Local energies of the spin-1 XX chain with biquadratic exchange

Each site n ∈ ℤ has a spin Sₙ of length 1 (ħ = 1), and

H = Σₙ [−(SˣₙSˣₙ₊₁ + SʸₙSʸₙ₊₁) − (Sₙ·Sₙ₊₁)²].

Bound the ground-state energy per site, e, by Barta's inequality with Jastrow functions.

Bounds are rounded outwards (lower ones down, upper ones and ⟨H⟩ up). Gaps come from the printed bounds.

No off-diagonal element in the z basis is positive. The ground state is then nonnegative, so for any ψ > 0, e is an average of the local energy Hψ/ψ per site over configurations, and at least its minimum. For spins of length s and z component m, put ψ = φ Π √binomial(2s, s + m). A step from m to m ± 1 then contributes s ∓ m in place of a square root. In patterns, +, 0 and − are m = 1, 0 and −1.

For φ = 1 the local energy is −1 on the repeated pattern +, −2 on 0, −3 on +−, −5/3 on ++0, −7/3 on ++− and −2.5 on +0+−, and a search of all patterns finds nothing lower than −3.

For φ = Πₙ u^(SᶻₙSᶻₙ₊₁), lowering Sᶻₙ and raising Sᶻₙ₊₁ multiplies φ by u^(−Sᶻₙ₋₁ + Sᶻₙ − Sᶻₙ₊₁ + Sᶻₙ₊₂ − 1); lowering Sᶻₙ twice and raising Sᶻₙ₊₁ twice, by u^(−2Sᶻₙ₋₁ + 2Sᶻₙ₊₂) (with the values before the move).

pattern | local energy | at u = 11/13
+ | −1 | −1.0000
0 | −2 | −2.0000
+0 | −1 − u | −1.8462
+− | −2 − u⁴ | −2.51262
++− | −7/3 | −2.3333
++−− | −1.5 − 0.5u⁻⁴ | −2.4754

Each piece of the local energy depends on at most four consecutive spins, so a configuration is a path through overlapping words, and the lowest is a cycle. The table shows a few, including the lowest from a search of them all, the pattern +−, so e ≥ −2.5127.

A matrix-product state of bond dimension 32 gives e ≤ −2.386. Each row below optimizes one factor for every product of z components of its type and of even degree. The factors printed above were simplified, so a row of the same type can do better. A gap is the distance to −2.386 as a fraction of that bound's depth below the infinite-temperature energy of −4/3.

products | factors | e ≥ | gap | some lowest patterns | ⟨H⟩ in ψ | time
one site | 1 | −3 | 58% | +− | −1.99999 | 0.01 s
pairs, distance ≤ 1 | 2 | −2.50001 | 11% | +−, ++−− | −2.071 | 0.01 s
pairs, distance ≤ 2 | 3 | −2.50001 | 11% | +−, ++−, ++−− | −2.025 | 0.02 s
pairs, distance ≤ 3 | 4 | −2.435 | 4.7% | +−, ++−−, +++−−− | −2.123 | 0.04 s
pairs, distance ≤ 4 | 5 | −2.435 | 4.7% | +−, +++−−, +++−−− | not computed | 0.3 s
degree ≤ 4, distance ≤ 2 | 8 | −2.50001 | 11% | +−, ++−− | −2.022 | 0.03 s
degree ≤ 4, distance ≤ 3 | 17 | −2.435 | 4.7% | +−, ++−−, +++−−− | −2.045 | 0.1 s

So local energies and that state give −2.435 ≤ e ≤ −2.386. The lower bound comes from the optimized factors of the row “pairs, distance ≤ 3”, by a separate certificate that is not printed. For comparison, locally translation-invariant density matrices on five spins give e ≥ −2.435 (0.3 s).